Bounds from concavity in the Hubbard model of polyfuran

An infinite chain of C4H2O units is modelled by one π orbital on each of the sites A, B, C, D (carbon); E (two-coordinate oxygen). Each cell's bonds, with the far end's cell offset in brackets, are of four types:
  α: A–B, C–D, with t = 2.6
  β: B–C, with t = 2.2
  γ: D–A(1), with t = 2.2
  δ: A–E, D–E, with t = 1.8
Coordination numbers are 3 for A and D, and 2 for B, C and E.

  H = −Σ_bonds t T_ij + Σ_sites [(U/2) q_i² + ε q_i],

with T_ij = Σ_σ (c†_iσ c_jσ + h.c.) and q_i = n_i − Z_i. Here U = 5; ε = 0, Z = 1 on A, B, C and D; ε = −2, Z = 2 on E. Energies are in eV. There are n = 6/5 electrons per site, or 6 per cell, and e is the ground-state energy per site. What do energy bounds at other values of U prove about w = ⟨∂H/∂U⟩ per site, in any ground state at U = 5?

Bounds on e and w are rounded outwards (lower ones down, upper ones up). Gaps come from the printed numbers.

Here w = 0.2⟨q_i² on A and D⟩ + 0.2⟨q_i² on B and C⟩ + 0.1⟨q_i² on E⟩, averaged over equivalent terms. The ground state at U = 5 is a trial state at any other U, so e(U) ≤ e(5) + (U − 5)w. A lower bound at a larger U therefore limits w from below, and one at a smaller U from above.

Lower bounds come from Anderson's argument. In a symmetry-averaged state equivalent terms have equal means, so one cell of H − μ Σ q_i has the same mean as any cluster operator h with the same total coefficient for each type of term. That mean is at least the lowest level of h over all particle numbers, or the sum of these if several clusters share h. The equivalent sites are A ~ D and B ~ C. The coefficients are optimized on the sites C0 D0 E0 A1 (I) and A0 B0 C0 D0 (II), and then on D0 A1 B1 C1 D1 E1 A2, in 0.9 s a point. Sites are named by position, so B1 is site B of cell 1. Upper bounds are from matrix-product states of bond dimension up to 56. The gap between the two is given relative to the energy that the upper bound gains over uncorrelated sites, filled at random so as to minimize just the on-site terms. These have energy 0.

At U = 5, with sites numbered from 1 as listed, the coefficients on four sites, at μ = 1.01, round to
  h on I = −2.77 T_12 − 2.2 T_24 − 3.6 T_23 + 4.56 q_2² − 0.22 q_4² + 0.65 q_1² + 2.5 q_3² − 3.01 q_3 − 0.99 q_2 + 0.02 q_4 − 0.09 q_1.
  h on II = −2.43(T_12 + T_34)/2 − 2.2 T_23 + 0.66(q_1² + q_4²)/2 + 4.35(q_2² + q_3²)/2 − 1.05(q_1 + q_4)/2 − 1.93(q_2 + q_3)/2.
With 0, 1, 2, … electrons the lowest levels are about 22.07, 9.43, −0.60, −3.87, −6.314, −6.313, −6.314, −2.69, 3.93 on I; 7.99, 2.34, −1.89, −3.26, −4.433, −4.435, −4.22, −1.75, 2.03 on II. The proved minima give e ≥ [−6.3142 − 4.4352]/5 ≥ −2.150.

At U = 10, the coefficients on four sites, at μ = 1.05, round to
  h on I = −2.79 T_12 − 2.2 T_24 − 3.6 T_23 + 9.27 q_2² − 0.31 q_4² + 1.7 q_1² + 5 q_3² − 3.05 q_3 − 0.86 q_2 − 0.1 q_1.
  h on II = −2.41(T_12 + T_34)/2 − 2.2 T_23 + 1.04(q_1² + q_4²)/2 + 8.3(q_2² + q_3²)/2 − 1.24(q_1 + q_4)/2 − 2(q_2 + q_3)/2.
The levels are about 37.72, 18.18, 4.21, −1.17, −4.362, −4.366, −4.354, −0.74, 9.70 on I; 12.58, 5.00, −0.28, −1.82, −3.123, −3.124, −2.88, 0.50, 6.10 on II. The proved minima give e ≥ [−4.3657 − 3.1240]/5 ≥ −1.498.

The table's other lower bounds, including all those on 7 sites, come from separate certificates that are not shown. Unless stated otherwise, what follows uses the better lower bound in each row.
U | lower bound, 4 sites | lower bound, 7 sites | upper bound | gap
0 | −3.117 | −2.920 | – | –
1.25 | −2.842 | −2.640 | – | –
2.5 | −2.590 | −2.385 | −2.290 | 4.1%
3.75 | −2.359 | −2.152 | – | –
5 | −2.150 | −1.940 | −1.849 | 4.9%
7.5 | −1.789 | −1.581 | – | –
10 | −1.498 | −1.300 | −1.239 | 4.9%
15 | −1.087 | −0.930 | – | –
20 | −0.831 | −0.715 | – | –

The chords from U = 5 are:
  to 0: w ≤ (−1.849 + 2.920)/5 ≤ 0.215
  to 1.25: w ≤ (−1.849 + 2.640)/3.75 ≤ 0.211
  to 2.5: w ≤ (−1.849 + 2.385)/2.5 ≤ 0.215
  to 3.75: w ≤ (−1.849 + 2.152)/1.25 ≤ 0.243
  to 7.5: w ≥ (−1.581 + 1.849)/2.5 ≥ 0.107
  to 10: w ≥ (−1.300 + 1.849)/5 ≥ 0.109
  to 15: w ≥ (−0.930 + 1.849)/10 ≥ 0.091
  to 20: w ≥ (−0.715 + 1.849)/15 ≥ 0.075
So 0.109 ≤ w ≤ 0.211, from U = 10 and 1.25. The trial state has 0.157 (uncertified). With four sites the range is 0.076 to 0.254. The short chord to 7.5 is not the best, and over so small a step the gap 0.091 amounts to 0.036 in w.

At U = 2.5 the best chords go to 7.5 and 0: w ≥ (−1.581 + 2.290)/5 ≥ 0.141 and w ≤ (−2.290 + 2.920)/2.5 ≤ 0.252, against 0.196 in the trial state.
At U = 10 the best chords go to 15 and 7.5: w ≥ (−0.930 + 1.239)/5 ≥ 0.061 and w ≤ (−1.239 + 1.581)/2.5 ≤ 0.137, against 0.090 in the trial state.
Thus w falls by at least 0.004 from U = 2.5 to 10. Concavity also fills in the table: e(6.25) is at least the average of −1.940 and −1.581, so at least −1.761, and at most −1.849 + 1.25 × (0.211) ≤ −1.585 eV.